Quantum bond vibrations in a C₁₈H₁₂ skeleton with one four-membered ring, one six-membered ring, one seven-membered ring and one eight-membered ring

In a Su–Schrieffer–Heeger model without Coulomb terms, 18 π electrons in all, each of spin ½, move on 18 carbon atoms, bonded along 1–2–3–4–5–6–7–8–1, 4–16–15–14–13–5, 6–9–10–11–12–13, 10–18–17–11. The one-electron matrix h has −t on each of the 21 bonds, and each t is the coordinate of its own untruncated oscillator, with the potential (t − 1)²/κ and the quantum ω. In units of an unstrained bond's hopping, κ = 0.4 and ω = 0.1. Enclose the ground energy E, counted from the free oscillators' zero-point energy.

Bounds are rounded outwards (lower ones down, upper ones up), and both terms of a bond's energy are rounded so as to lower it. The tables' gaps come from the printed numbers.

At t = 1, det(x + h) = x¹⁸ − 21x¹⁶ + 178x¹⁴ − 787x¹² − 2x¹¹ + 1959x¹⁰ + 16x⁹ − 2758x⁸ − 44x⁷ + 2084x⁶ + 46x⁵ − 741x⁴ − 14x³ + 94x² − 1. The occupied Hückel levels are −2.489, −2.171, −1.837, −1.621, −1.399, −1.177, −0.732, −0.464, −0.109, which before rounding give −23.997. A Lewis structure that doubles 1–2, 3–4, 5–6, 7–8, 9–10, 11–12, 13–14, 15–16, 17–18, at t = 1.4, gives E ≤ −9·2.4 = −21.6.

At any geometry the electrons' energy is at least −tr|X|, with X = h − μ, and tr|X| ≤ tr(A + XA⁻¹X)/2 for every matrix A > 0. That is quadratic in the t's, so H lies above a set of softened harmonic oscillators. For μ = 0 and a diagonal A, each atom adds −A/2. A bond gains −ct², with c the mean of 1/A on its two atoms, and its ground energy is −c/(1 − κc) + (ω/2)(√(1 − κc) − 1).
A = 1.9, as in McClelland's bound, gives E ≥ −18·0.95 − 21(0.6667 + 0.0056) = −31.2183. Better, take A = 1.8 on the twelve atoms with two bonds and 2.2 on the six atoms with three bonds:
seven bonds of type 2–2: c = 5/9, 1 − κc = 7/9, energy −0.7143 − 0.006
ten bonds of type 2–3: c = 50/99, 1 − κc = 79/99, energy −0.633 − 0.0054
four bonds of type 3–3: c = 5/11, 1 − κc = 9/11, energy −0.5556 − 0.0048
So E ≥ −(12·1.8 + 6·2.2)/2 − 7·0.7203 − 10·0.6384 − 4·0.5604 = −31.0677.

From above, relaxing the bonds to t = 1 + κp, with p the bond order, moves the levels to −3.03, −2.63, −2.29, −1.99, −1.72, −1.48, −0.94, −0.67, −0.24, at an elastic cost of 3.000. From the unrounded levels, that determinant gives E ≤ −26.951, and mixing in states with one phonon and one electron–hole pair gives E ≤ −27.000 (30 ms). The unrounded levels' HOMO–LUMO gap goes from 0.216 to 0.487. The tables give upper minus lower bound relative to the upper bound's gain over Hückel, here 3.003. The choice A = |X|, with μ at the Fermi level, makes the inequality exact at one geometry. At the relaxed one its diagonal is 1.55, 1.62, 1.52, 1.93, 1.83, 1.88, 1.51, 1.61, 1.58, 1.79, 1.82, 1.56, 1.94, 1.60, 1.68, 1.60, 1.46, 1.48. The first two rows are worked above, and each later bound is a separate certificate with a full matrix A.
A | E ≥ | gap
a number | −31.2183 | 140%
by number of bonds | −31.0677 | 135%
|X| with every t ≈ 1.23 | no bound: the oscillators are unstable | undefined
|X| at the relaxed geometry | −27.213 | 7.1%
optimized (10 ms) | −27.201 | 6.7%

At the relaxed geometry the comparison potential touches the true one and is convex, so for classical nuclei that geometry is the global minimum (to 10⁻⁶ in energy). The optimized A leaves frequencies of 0.54 to 0.91 times ω. Against the determinant it loses 0.250, 4.3% of that in the potential's minimum and 95.7% in zero-point energy, while the phonon admixture gains 0.049. Uncertified:
bonds | Hückel p | relaxed t | mean t in the lower bound
1–2 | 0.48 | 1.17 | 1.19
1–8 | 0.75 | 1.32 | 1.29
2–3 | 0.80 | 1.34 | 1.32
3–4 | 0.39 | 1.14 | 1.15
4–5 | 0.56 | 1.23 | 1.22
4–16 | 0.64 | 1.26 | 1.25
5–6 | 0.35 | 1.13 | 1.14
5–13 | 0.59 | 1.24 | 1.24
6–7 | 0.68 | 1.29 | 1.27
6–9 | 0.52 | 1.19 | 1.20
7–8 | 0.53 | 1.19 | 1.21
9–10 | 0.72 | 1.31 | 1.30
10–11 | 0.33 | 1.12 | 1.12
10–18 | 0.43 | 1.15 | 1.15
11–12 | 0.76 | 1.32 | 1.32
11–17 | 0.41 | 1.14 | 1.15
12–13 | 0.46 | 1.17 | 1.17
13–14 | 0.55 | 1.23 | 1.23
14–15 | 0.71 | 1.28 | 1.28
15–16 | 0.62 | 1.25 | 1.25
17–18 | 0.73 | 1.32 | 1.31

one change | range of relaxed t | E ≥, relaxed A | E ≥, optimized A | E ≤ | gap
ω = 0.03 | as above | −27.030 | −27.029 | −26.966 | 2.1%
ω = 0.3 | as above | −27.736 | −27.647 | −27.082 | 18%
ω = 0.5 | as above | −28.260 | −28.050 | −27.149 | 29%
ω = 1 | as above | −29.568 | −28.954 | −27.280 | 51%
κ = 0.1 | 1.03 to 1.08 | −24.812 | −24.809 | −24.742 | 9.0%
κ = 0.2 | 1.06 to 1.16 | −25.617 | −25.610 | −25.491 | 8.0%
κ = 0.3 | 1.09 to 1.25 | −26.417 | −26.407 | −26.243 | 7.3%
κ = 1.2 | 1.31 to 2.09 | unstable | −33.601 | −33.212 | 4.2%
κ = 1.5 | 1.36 to 2.38 | unstable | −36.042 | −35.608 | 3.7%